Classical Heisenberg spins on the simple cubic lattice, with J₁, J₂, J₃, J₅ and J₆

The infinite simple cubic lattice consists of the integer points (x, y, z), with metric R² = x² + y² + z². Each site has a classical unit vector S in three dimensions, and H = Σ J Sᵢ·Sⱼ, counting each pair once, with couplings labelled by symmetry class.

class | R² | example | pairs per site
1 | 1 | (0,0,0) to (1,0,0) | 3
2 | 2 | (0,0,0) to (1,1,0) | 6
3 | 3 | (0,0,0) to (1,1,1) | 4
5 | 5 | (0,0,0) to (2,1,0) | 12
6 | 6 | (0,0,0) to (2,1,1) | 12

Bound the ground-state energy per site, E₀, for (J₁, J₂, J₃, J₅, J₆) = (−3, 3, 2, 1, −1), (−4, 2, 1, −1, 1), (8, 1, −2, −1, 1) and (−4, −3, 1, 2, 1).

Decimal bounds are rounded outwards (lower ones down, upper ones up). The field that saturates the spins is rounded up, and gaps come from the printed bounds.

The Luttinger–Tisza method relaxes |S| = 1 on every site to ⟨|S|²⟩ = 1 on average. The energy is then a quadratic form in Fourier modes, so E₀ ≥ min λ(k), where λ is Λ = ½ Σ J e^(ik·r), summed over the separations r. Here k·r = ux + vy + wz.
Λ = J₁(cos u + cos v + cos w) + 2J₂(cos u cos v + cos u cos w + cos v cos w) + 4J₃ cos u cos v cos w + 2J₅(cos 2u cos v + cos 2u cos w + cos u cos 2v + cos u cos 2w + cos 2v cos w + cos v cos 2w) + 4J₆(cos 2u cos v cos w + cos u cos 2v cos w + cos u cos v cos 2w)

Symmetric points of the zone give:
k₁ = (0°, 0°, 0°): 3J₁ + 6J₂ + 4J₃ + 12J₅ + 12J₆
k₂ = (180°, 0°, 0°): J₁ − 2J₂ − 4J₃ + 4J₅ − 4J₆
k₃ = (180°, 180°, 0°): 4J₃ − J₁ − 2J₂ − 4J₅ − 4J₆
k₄ = (180°, 180°, 180°): 6J₂ + 12J₆ − 3J₁ − 4J₃ − 12J₅

For (−3, 3, 2, 1, −1), in terms of each class's mean C = ⟨Sᵢ·Sⱼ⟩, the energy per site is E = −9C₁ + 18C₂ + 8C₃ + 12C₅ − 12C₆ ≥ −59. A squared sum of the spins a, b, c, … of a cluster is never negative, and averaging it over the cluster's symmetry images constrains these means. Brackets give the classes of its pairs. Elaborate squares can do better than simple ones, but are listed only where they match the best bound from λ.
On the 5-site cluster a (−1,−1,−1), b (0,0,0), c (1,0,0), d (0,1,0), e (0,0,1) [bc, bd, be in class 1; cd, ce, de in 2; ab in 3; ac, ad, ae in 6], ⟨|2a + b − c − d − e|²⟩ = 8 − 6C₁ + 6C₂ + 4C₃ − 12C₆, so L₁ = 4 − 3C₁ + 3C₂ + 2C₃ − 6C₆ ≥ 0.
On the 5-site cluster a (0,−1,0), b (0,0,0), c (2,0,0), d (0,1,0), e (2,0,1) [ab, bd, ce in 1; ad, bc in a further class 4, with R² = 4; ac, be, cd in 5; ae, de in 6], L₂ = ⟨|a − b + c + d − e|²⟩ = 5 − 6C₁ + 6C₅ − 4C₆ ≥ 0.
On the sites of L₁, L₃ = ⟨|c + d + e − a − b|²⟩ = 5 − 6C₁ + 6C₂ + 2C₃ − 6C₆ ≥ 0.
On a (0,0,−1), b (0,−1,0), c (−1,0,0), d (1,1,0), e (1,0,1), f (0,1,1) [ab, ac, bc, de, df, ef in 2; ad, be, cf in 3; ae, af, bd, bf, cd, ce in 5], ⟨|a + b + c + d + e + f|²⟩ = 6 + 12C₂ + 6C₃ + 12C₅, so L₄ = 1 + 2C₂ + C₃ + 2C₅ ≥ 0.
On the tetrahedron a (−1,−1,−1), b (1,0,0), c (0,1,0), d (0,0,1) [bc, bd, cd in 2; ab, ac, ad in 6], L₅ = ⟨|b + c + d − 2a|²⟩ = 7 + 6C₂ − 12C₆ ≥ 0. So E + 29/2 = (23/37)L₁ + (12/37)L₂ + (32/37)L₃ + (186/37)L₄ + (11/74)L₅ ≥ 0.
In floating point, λ = 17, −9, 5, −5 at the symmetric points. A numerical search suggests the line k = (180°, q, 0). Along it, with t = cos q, λ = 8t² − 7t − 10, which is least at t = 7/16, where it is −369/32. The least found is −11.5312, at k = (180°, 64.1°, 0°). A grid of N steps along each reciprocal period misses at most B(2π/N)²/8, where B sums bounds on Λ's second derivatives in those phases. With B = 201, the grids N = 8, 64, 8192 (refined only where needed, in interval arithmetic) have the least λ = −10.9497, −11.5221, −11.5312, and so prove E₀ ≥ −26.5, −11.77, −11.5313, in 1 s.
Coplanar spins at azimuth k·r on the site at r, with k = (180°, 64.1°, 0°), all at polar angle 90° (as whenever none is given), have C = (0.14560, −1/3, −0.43680, 0.14560, 0.20614) and E ≤ −11.5312. So −11.5313 ≤ E₀ ≤ −11.5312. Relative to the size of the upper bound, the gaps were 412% (bonds), 26% (squares) and 0.00087% (Luttinger–Tisza, all from the grid and rounding). The lower bound used only ⟨|S|²⟩ = 1, so it holds for every mode. The uniform mode has eigenvalue 17, so at magnetization M, E ≥ −11.5313 + 28.5313M², and a field h ≥ 57.07, which adds −hM, saturates the spins.

For (−4, 2, 1, −1, 1), E = −12C₁ + 12C₂ + 4C₃ − 12C₅ + 12C₆ ≥ −52.
On the tetrahedron a (−1,−1,0), b (0,0,0), c (1,0,1), d (0,1,1) [ab, bc, bd, cd in 2; ac, ad in 6], ⟨|a + b + c + d|²⟩ = 4 + 8C₂ + 4C₆, so L₆ = 1 + 2C₂ + C₆ ≥ 0.
On the rectangle a (0,0,0), b (2,1,0), c (0,0,1), d (2,1,1) [ac, bd in 1; ab, cd in 5; ad, bc in 6], ⟨|b + c − a − d|²⟩ = 4 − 4C₁ − 4C₅ + 4C₆, so L₇ = 1 − C₁ − C₅ + C₆ ≥ 0.
On a (−1,−1,0), b (0,0,0), c (1,0,0), d (0,1,0) [bc, bd in 1; ab, cd in 2; ac, ad in 5], ⟨|a + b − c − d|²⟩ = 4 − 4C₁ + 4C₂ − 4C₅, so L₈ = 1 − C₁ + C₂ − C₅ ≥ 0. So E + 20 = 4L₆ + 8L₇ + 4L₈ + 4(1 + C₃) ≥ 0.
Here λ = 4, −20, 4, 44 at the symmetric points. The least found is −20, at k₂.
Collinear spins with k = (180°, 0°, 0°) have C = (1/3, −1/3, −1, 1/3, −1/3) and E = −20. So E₀ = −20. The gaps were 160% (bonds) and 0 (squares).

For (8, 1, −2, −1, 1), E = 24C₁ + 6C₂ − 8C₃ − 12C₅ + 12C₆ ≥ −62.
On (1,2,0), (0,0,1), (2,1,2) [all pairs in class 6], ⟨|a + b + c|²⟩ = 3 + 6C₆, so L₉ = 1 + 2C₆ ≥ 0.
On the sites of L₇, ⟨|a + b + c + d|²⟩ = 4 + 4C₁ + 4C₅ + 4C₆, so L₁₀ = 1 + C₁ + C₅ + C₆ ≥ 0.
On the rectangle a (0,0,0), b (1,1,0), c (0,0,1), d (1,1,1) [ac, bd in 1; ab, cd in 2; ad, bc in 3], ⟨|b + d − a − c|²⟩ = 4 + 4C₁ − 4C₂ − 4C₃, so L₁₁ = 1 + C₁ − C₂ − C₃ ≥ 0.
On a (0,0,−1), b (0,−1,0), c (−1,0,0), d (0,0,0), e (1,1,0), f (1,0,1), g (0,1,1) [ad, bd, cd in 1; ab, ac, bc, de, df, dg, ef, eg, fg in 2; ae, bf, cg in 3; af, ag, be, bg, ce, cf in 5], ⟨|2a + 2b + 2c + 3d − e − f − g|²⟩ = 24 + 36C₁ + 12C₂ − 12C₃ − 24C₅, so L₁₂ = 2 + 3C₁ + C₂ − C₃ − 2C₅ ≥ 0. So E + 22 = 5L₉ + 2L₁₀ + L₁₁ + 7L₁₂ ≥ 0.
Here λ = 22, 6, −18, 14 at the symmetric points. A numerical search suggests the line k = (180°, 180°, q). Along it, with t = cos q, λ = 16t² − 16t − 18, which is least at t = 1/2, where it is −22. The least found is −22, at k = (180°, 180°, 60°).
Coplanar spins with k = (180°, 180°, 60°) have C = (−1/2, 0, 1/2, 0, −1/2) and E = −22. So E₀ = −22. The gaps were 182% (bonds) and 0 (squares).

For (−4, −3, 1, 2, 1), E = −12C₁ − 18C₂ + 4C₃ + 24C₅ + 12C₆ ≥ −70.
On a (1,0,0), b (2,0,0), c (0,1,0), d (0,0,1), e (0,1,1) [ab, ce, de in 1; ac, ad, cd in 2; ae in 3; bc, bd in 5; be in 6], L₁₃ = ⟨|b + c + d − a − e|²⟩ = 5 − 6C₁ − 2C₂ + 2C₃ + 4C₅ − 2C₆ ≥ 0.
On the tetrahedron a (−1,−1,0), b (0,0,0), c (0,1,0), d (1,0,1) [bc in 1; ab, bd in 2; cd in 3; ac in 5; ad in 6], ⟨|a − b + c + d|²⟩ = 4 − 2C₁ − 4C₂ + 2C₃ + 2C₅ + 2C₆, so L₁₄ = 2 − C₁ − 2C₂ + C₃ + C₅ + C₆ ≥ 0.
On a (0,0,−1), b (−1,−1,0), c (0,0,0), d (0,1,0), e (1,0,1) [ac, cd in 1; ad, bc, ce in 2; ab, de in 3; ae, bd in 5; be in 6], L₁₅ = ⟨|a + b − c + d + e|²⟩ = 5 − 4C₁ − 2C₂ + 4C₃ + 4C₅ + 2C₆ ≥ 0.
On the tetrahedron a (0,−1,0), b (1,0,0), c (2,0,1), d (0,1,1) [ab, bc in 2; bd in 3; ad, cd in 5; ac in 6], ⟨|a − b + c + d|²⟩ = 4 − 4C₂ − 2C₃ + 4C₅ + 2C₆, so L₁₆ = 2 − 2C₂ − C₃ + 2C₅ + C₆ ≥ 0.
On the tetrahedron a (0,0,0), b (1,2,0), c (2,0,1), d (0,1,2) [ab, ac, ad in 5; bc, bd, cd in 6], ⟨|a + b + c + d|²⟩ = 4 + 6C₅ + 6C₆, so L₁₇ = 2 + 3C₅ + 3C₆ ≥ 0. So E + 242/9 = (5/6)L₁₃ + (7/3)L₁₄ + (7/6)L₁₅ + (14/3)L₁₆ + (13/9)L₁₇ ≥ 0.
Here λ = 10, 2, 2, −22 at the symmetric points. The least found is −22, at k₄. With B = 252, the grids N = 8, 64, 8192 each have the least λ = −22, and so prove E₀ ≥ −41.5, −22.31, −22.0001, in 0.1 s.
Collinear spins with k = (180°, 180°, 180°) have C = (−1, 1, −1, −1, 1) and E = −22. So −22.0001 ≤ E₀ ≤ −22. The gaps were 218% (bonds), 22% (squares) and 0.00045% (Luttinger–Tisza, all from the grid and rounding).